Five strictly correlated electrons in a Gaussian cloud with a Gaussian core

In continuous three-dimensional space, five electrons have a density ρ that is the sum of a part ∝ exp(−r²), holding 3, and a part ∝ exp(−r²/9), holding 2. Pairs at distance d repel with w = 1/d. V is the least mean repulsion of any plan, a joint distribution of the 5 positions with density ρ.

Bounds on V are rounded outwards (lower ones down, upper ones up), and percentages come from the printed numbers.

A first bound uses only ∫r²ρ = 3·1.5 + 2·13.5 = 31.5. As Σ_{i<j} d² = 5Σ|r_i|² − |Σr_i|², the mean d² of the 10 pairs is at most (1/2)·31.5 = 15.75, and since w is falling and convex in d², V is at least 10 times w at that d²: V ≥ 2.51.

Upper bounds. The mean number N(r) within r is 1, 2, … at r = 0.871, 1.26, 1.81, 3.26. Cut ρ into 2000 thin shells of equal weight, deal them into 400 equally likely configurations, optimize each one's angles and rotate it at random. Placing electrons at N(r) = t, 1 + t, 2 + t, … for 0 < t < 1 gives V ≤ 3.62124, the zigzag t, 2 − t, 2 + t, 4 − t, 4 + t gives 3.56891, and annealing the deal gives 3.56324 (4 s).

Lower bounds. Suppose w ≥ g = u(r) + u(r′) + Σ_{l≤L} K_l(r, r′) P_l(cos θ) at all radii and mutual angles θ, where each kernel K_l is positive semidefinite. Summed over all pairs and self-pairs, its term is a sum of squared multipole moments, which average at least those of ρ (zero for l > 0). So V ≥ 4∫ρu + ½∬ρρK₀ − ½Σ∫ρK_l(r, r). A semidefinite program finds g in 18 radial splines, and interval arithmetic checks it everywhere, lowering it slightly where needed. Gaps to the best plan are relative to its repulsion:
L | unknowns | V ≥ | gap | time | g at r = r′ = 1.5
0 | 171 | 3.03655 | 15% | 6 s | 0.333
1 | 342 | 3.56255 | 0.019% | 8 s | 0.462 + 0.161 cos θ
2 | 513 | 3.56259 | 0.018% | 11 s | 0.463 + 0.163 cos θ + 0.003 P₂
3 | 684 | no gain | 0.018% | 11 s | 0.463 + 0.162 cos θ + 0.003 P₂
4 | 855 | no gain | 0.018% | 14 s | 0.463 + 0.162 cos θ + 0.002 P₂
Terms of g under 0.0005 in size are left out.

So 3.56259 ≤ V ≤ 3.56324. What follows is uncertified.

The bound's derivative approximates the Kantorovich potential v = δV/δρ; a trap −v would balance the repulsion. The last three columns are averages over the best plan, for an electron at r and for the count within r:
r | N(r) | ρ | v − v(5.3) | r² × outward force | distance to nearest neighbour | count's variance
0.46 | 0.20 | 0.45 | 1.72 | 0.10 | 1.6 | 0.16
0.7 | 0.60 | 0.34 | 1.58 | 0.30 | 1.6 | 0.24
0.9 | 1.07 | 0.25 | 1.46 | 0.53 | 1.6 | 0.11
1.1 | 1.60 | 0.17 | 1.33 | 0.78 | 1.6 | 0.35
1.3 | 2.10 | 0.11 | 1.20 | 1.05 | 1.7 | 0.56
1.5 | 2.53 | 0.067 | 1.08 | 1.31 | 1.8 | 0.43
1.8 | 2.99 | 0.030 | 0.915 | 1.67 | 1.9 | 0.19
2.3 | 3.44 | 0.010 | 0.685 | 2.16 | 2.4 | 0.25
3.1 | 3.91 | 0.0046 | 0.412 | 2.72 | 3.1 | 0.19
4.1 | 4.42 | 0.0021 | 0.182 | 3.14 | 3.9 | 0.24
5.3 | 4.80 | 0.00059 | 0 | 3.42 | 5.0 | 0.16

How closely the rounded series for g follow w at r = r′ = 1.5:
θ | w | L = 1 | L = 2
15° | 2.554 | 0.618 | 0.623
30° | 1.288 | 0.601 | 0.606
45° | 0.871 | 0.576 | 0.579
60° | 0.667 | 0.543 | 0.544
75° | 0.548 | 0.504 | 0.504
90° | 0.471 | 0.462 | 0.462
105° | 0.420 | 0.420 | 0.420
120° | 0.385 | 0.382 | 0.381
150° | 0.345 | 0.323 | 0.324
180° | 0.333 | 0.301 | 0.303

Each program's dual is a relaxed pair distribution. In any plan 5 + 2⟨Σ_{i<j} P_l(cos θ)⟩ is a mean square, but these distributions need to keep it nonnegative only for l ≤ L:
l | L = 1 | L = 2 | plan
1 | 0.4 | 0.4 | 0.4
2 | 0.4 | 0.5 | 0.5
3 | 9 | 9 | 9
4 | 6 | 6 | 6
5 | 4 | 4 | 2.8
6 | 6 | 6 | 6

Some of the plan's configurations, as radii and angles from the outermost, with their repulsion before rounding:
4.2 at 0°, 1.9 at 116°, 1.6 at 110°, 1.5 at 107°, 0.36 at 17°: repulsion 3.61
3.5 at 0°, 2.7 at 132°, 1.6 at 111°, 1.0 at 94°, 0.54 at 65°: repulsion 3.61
3.3 at 0°, 3.2 at 139°, 1.6 at 110°, 0.91 at 90°, 0.65 at 77°: repulsion 3.60
6.5 at 0°, 2.1 at 145°, 1.3 at 103°, 1.1 at 86°, 0.75 at 53°: repulsion 3.48
3.9 at 0°, 2.9 at 146°, 1.4 at 107°, 0.83 at 81°, 0.79 at 78°: repulsion 3.57